An acceptor in a spherical valence band

The Luttinger parameters are γ₁ = 1 and γ₂ = γ₃ = 0.3. With spin-3/2 matrices J, in effective atomic units, H = 0.875p² − 0.3(p·J)² − 1/r. Enclose E, the lowest level with total angular momentum F = 5/2 and even parity, in the 3D continuum.

Bounds are rounded outwards (lower ones down, upper ones up), and each ε up to which W ≥ 0 is proved is rounded down. Gaps and percentages come from the printed numbers.

The bands' inverse masses are 0.4 and 1.6. The kinetic energy is ½p·Gp for a 12×12 matrix G, whose symmetric choice has eigenvalues −0.2 (×4), 1.3 (×6) and 2.5 (×2). The momenta commute, so 0.6iε_abc J_c can be added to G_ab for free, which makes them 0.4 (×10) and 4 (×2).

The kinetic energy is at least 0.2p², and the sector's lowest Coulomb level has n = 3, so E ≥ −1/(2·0.4·3²) ≥ −0.1389. From above, the trial function r² e^(−λr) with nℓ = 3d has ⟨H⟩ = (2/7)λ² − (1/3)λ, and λ = 0.58 gives E ≤ −0.0972.

To prove E ≥ ε, show that H − ε has no negative eigenvalue. For a share t of the kinetic energy, write H − ε = [t(p² + λ²)/2 − 1/r] + W. The bracket is diagonal in the Sturmians, which are Coulomb functions with the common exponent λ and ⟨1/r⟩ = 1. Its entries are tλn − 1, with n = radial nodes + ℓ + 1, so only the first few are negative. W is a sum of squares ‖Xψ‖². Projecting each Xψ on a few Sturmians can only lower it, and leaves a finite matrix (Bazley–Fox).

Take t = 0.39, λ = 0.81 and ε = −0.128, so that W = ½p·(G − 0.39)p + 0.0000605. Drop the last term, which is positive. Let c₁ to c₈ be ψ's coefficients on (nℓ) = 3d, 4d, 5d, 5g, 6d, 6g, 7d, 7g. The bracket is nonnegative on all others, and on these it gives
  −0.0523c₁² + 0.2636c₂² + 0.5795c₃² + 0.5795c₄² + 0.8954c₅² + 0.8954c₆² + 1.2113c₇² + 1.2113c₈².
Projected on n ≤ 6, the term in p·(G − t)p adds
  0.2186(c₁ + 0.3848c₂ − 0.06276c₃ + 2.970c₄ − 0.1230c₅ + 1.127c₆ − 0.06149c₇ + 0.4406c₈)²
  + 0.2424(c₂ + 0.4040c₃ − 0.1559c₄ − 0.3196c₅ + 2.930c₆ − 0.1598c₇ + 1.145c₈)²
  + 0.2222(c₃ − (20√6/127)c₄ + 0.01911c₅ − 0.01142c₆ − 0.3955c₇ + 2.834c₈)²
  + 0.1341(c₄ + 0.2919c₆ − 0.01037c₈)²
  + 0.01032(c₅ − 0.5976c₆ + (2/3)c₇ − 1.401c₈)²
  + 0.1371(c₆ + (√22/11)c₈)²
  + 0.004050(c₇)²
  + 0.1114(c₈)².
The sum has the diagonal 0.166, 0.538, 0.842, 2.68, 0.934, 3.41, 1.26, 3.51. Eliminating c₈ down to c₁ gives the pivots 3.51, 1.23, 3.13, 0.913, 2.54, 0.676, 0.343, 0.0049. With no negative pivots, E ≥ −0.128.

Now every square is projected on n ≤ N + 1. The upper bound is Rayleigh–Ritz's on n ≤ N, with its own λ, and both are checked in interval arithmetic.
N | functions | λ | t | lower | upper | gap/binding | seconds, given λ
3 | 1 | 0.8 | 0.397 | −0.1272 | −0.097 | 0.24 | 0.04
4 | 2 | 0.8 | 0.397 | −0.1271 | −0.097 | 0.24 | 0.03
5 | 4 | 0.8 | 0.396 | −0.126755 | −0.12626 | 0.0039 | 0.04
7 | 8 | 0.8 | 0.395 | −0.126708 | −0.126626 | 6.5e-4 | 0.04
9 | 12 | 0.8 | 0.395 | −0.1266993 | −0.1266927 | 5.2e-5 | 0.05
12 | 18 | 0.8 | 0.395 | −0.12669680 | −0.12669567 | 8.9e-6 | 0.05
16 | 26 | 0.8 | 0.395 | −0.12669634 | −0.12669620 | 1.1e-6 | 0.05
The binding energy obeys 0.12669620 ≤ −E ≤ 0.12669634, and relative gaps use its lower end. The earlier lower bounds fall short of the best upper one by 9.6% (heaviest mass) and 1.0% (the worked projection).

At N = 9 and λ = 0.8, a small t leaves more Sturmians with tλn < 1, and a large t makes W ≥ 0 fail sooner:
t | 1/(tλ) | W ≥ 0 is proved up to ε = | lower
0.04 | 31.3 | −0.0128 | none found
0.1 | 12.5 | −0.0320 | none found
0.2 | 6.25 | −0.0640 | −0.126735
0.39 | 3.21 | −0.1248 | −0.1266999
0.395 | 3.16 | −0.1264 | −0.1266993

The best Ritz function's moments (uncertified), with the first trial's in brackets, are ⟨1/r⟩ ≈ 0.253 (0.193), ⟨r⟩ ≈ 4.66 (6.03) and ⟨p²⟩ ≈ 0.621 (0.336). The weights of ℓ = 2 and 4 are 0.9185 and 0.0815.

Other levels, bounded the same way:
sector | level | lower | upper | level − E ≥ | ≤
F = 3/2, even | 1 | −0.75149 | −0.75145 | −0.62480 | −0.62475
F = 3/2, odd | 1 | −0.29003 | −0.29000 | −0.16334 | −0.16330
F = 5/2, odd | 1 | −0.18294 | −0.18291 | −0.05625 | −0.05621

Varying a factor on γ₂ and γ₃:
factor | binding at least | at most
0.3 | 0.06505 | 0.06506
0.6 | 0.08114 | 0.08115
0.9 | 0.11075 | 0.11076
1 | 0.12669 | 0.12670